Stretching zero-point energy of cyclopropanecarbaldehyde

Consider the 6 bonds to hydrogen of cyclopropanecarbaldehyde (SMILES O=CC1CC1), with the dihedral H–C–C–O near 0°, leaving out all other motion: 1 is C–H (1.094 Å, a = 1.92 Å⁻¹); 2 and 3 are C–H (1.093 Å, a = 1.93 Å⁻¹); 4 and 5 are C–H (1.095 Å, a = 1.93 Å⁻¹); 6 is C–H (1.127 Å, a = 2.01 Å⁻¹). With Δrᵢ a bond's extension and aᵢ its Morse parameter, let xᵢ = aᵢΔrᵢ ∈ ℝ, pᵢ = −i∂/∂xᵢ and yᵢ = 1 − exp(−xᵢ). Wilson's kinetic matrix and B3LYP/def2-SVP force constants, rounded and without couplings under 0.4%, give symmetric matrices g and f. In cm⁻¹, H = p·gp + y·fy, with

p·gp = 66.8p₁² + 67.5(p₂² + p₃² + p₄² + p₅²) + 73.3p₆² − 4.3(p₂p₄ + p₃p₅),
y·fy = 37900y₁² + 37700(y₂² + y₃²) + 37200(y₄² + y₅²) + 27700y₆².

Bound its lowest eigenvalue E. All claims are about this model, not about experiment.

Bounds, including any figure marked "at least", are rounded outwards (lower ones down, upper ones up); within lower bounds, ε and d·η/2 are rounded up, and the bonds' energies down. The percentages below come from the printed numbers.

Uncoupled, each bond would be a Morse oscillator with energy √(gᵢᵢfᵢᵢ) − gᵢᵢ/4, in all 1574.4380 + 2·1578.3523 + 2·1567.7385 + 1406.5996 = 9273.2192. Since |2gᵢⱼpᵢpⱼ| ≤ ε(gᵢᵢpᵢ² + gⱼⱼpⱼ²) for ε = |gᵢⱼ|/√(gᵢᵢgⱼⱼ), and likewise for f, paying for the cross terms leaves the shares (1, 0.968, 0.968, 0.968, 0.968, 1) of the gᵢᵢ and (1, 1, 1, 1, 1, 1) of the fᵢᵢ. So E ≥ 1574.43 + 2·1553.16 + 2·1542.71 + 1406.59 = 9172.76, and with one quantum in bond 6 the next level is at least 11876.01.

Completing a square with any vector field F(x) gives p·gp ≥ div F − F·g⁻¹F. Take F = N(y − η) for a matrix N with diagonal d, so that div F = Σdᵢ(1 − yᵢ), and put η = f⁻¹d/2. What remains is a quadratic form, and

E ≥ tr N − d·η/2 whenever f − Nᵀg⁻¹N ⪰ 0.

For N = diag(1591.1, 1569.7, 1569.7, 1559, 1559, 1424.9) that matrix has the pivots 1.81, 1160, 1160, 4.26, 4.26, 0.955, and E ≥ 9273.4 − 100.37. The choice N = √(gf) makes the matrix vanish. Its trace is half the sum of the harmonic frequencies 2849.8, 3127.7, 3127.7, 3182.3, 3231.2, 3231.2, which before their rounding is at least 9374.9372. It has d = (1591.14, 1595.03, 1595.03, 1584.41, 1584.41, 1424.92) and η = (0.0210, 0.0212, 0.0212, 0.0213, 0.0213, 0.0257), whose unrounded values give d·η/2 ≤ 102.5079.

From above, take the product of exp(−bᵢ(1 − mᵢ)xᵢ + bᵢyᵢ), with b = (23.82, 23.63, 23.63, 23.48, 23.48, 19.44) and means ⟨y⟩ = m = (0.021, 0.0212, 0.0212, 0.0213, 0.0213, 0.0257). Its energy is 4585.398 (kinetic) + 4585.169 (variances) + 102.652 (m·fm). Ritz's method multiplies it by polynomials in y. Each distance below is to the best opposite bound, 9272.435150 or 9272.435151, relative to the anharmonic correction 102.5079.

method | bound | distance | time
N diagonal | ≥ 9173.03 | 97% | 30 ms
N on bonds that meet (10 entries) | ≥ 9272.4293 | 0.0057% | 20 ms
N full (36 entries) | ≥ 9272.4293 | 0.0057% | 7 ms
degree 0 (1 function) | ≤ 9273.22 | 0.77% | 30 ms
degree 2 (28 functions) | ≤ 9272.447 | 0.012% | 30 ms
degree 4 (210 functions) | ≤ 9272.435161 | 1.1×10⁻⁵% | 50 ms
degree 6 (924 functions) | ≤ 9272.435151 | 9.8×10⁻⁷% | 70 ms

Temple's inequality, with the variance 0.0007218 at degree 6 and the next level's bound 11876.01, gives E ≥ 9272.435150. That beats the full N. So 9272.435150 ≤ E ≤ 9272.435151 for cyclopropanecarbaldehyde, and the uncoupled value is too high by at least 0.78.

Forcing some entries of N to zero, and maximizing its trace again, shows what the 5 kinds of pair with the largest |NᵢⱼNⱼᵢ| are worth; the loss is the fall in the lower bound. Couplings are relative to the geometric mean of the diagonal, and the correlation of the y's is the Ritz state's.

pairs | bonds | in g | in f | correlation | loss
(2,4) (3,5) | C–H, C–H | −0.032 | 0 | −0.016 | 99
(1,2) (1,3) | C–H, C–H | 0 | 0 | 0.000 | <0.3
(1,4) (1,5) | C–H, C–H | 0 | 0 | 0.000 | <0.3
(1,6) | C–H, C–H | 0 | 0 | 0.000 | <0.3
(2,3) | C–H, C–H | 0 | 0 | 0.000 | <0.3

For other masses, recalculate the full N, and the Ritz value at degree 6 with b and m adapted to the new g. A deuteron on bond 1 makes g₁₁ = 35.99 and 8856.9070 ≤ E ≤ 8856.9128. A deuteron on bond 2 makes g₂₂ = 36.37 and 8855.7172 ≤ E ≤ 8855.7240. A deuteron on bond 4 makes g₄₄ = 36.37 and 8858.5407 ≤ E ≤ 8858.5475. A deuteron on bond 6 makes g₆₆ = 39.54 and 8902.4906 ≤ E ≤ 8902.4964. In this model deuterium therefore prefers bond 2 (C–H), by at least 1.1 cm⁻¹.

Gaps and ratios use the printed bounds unless stated. Intermediate decimals and uncertified values are each rounded from full precision. The final lower bound is from Temple's inequality.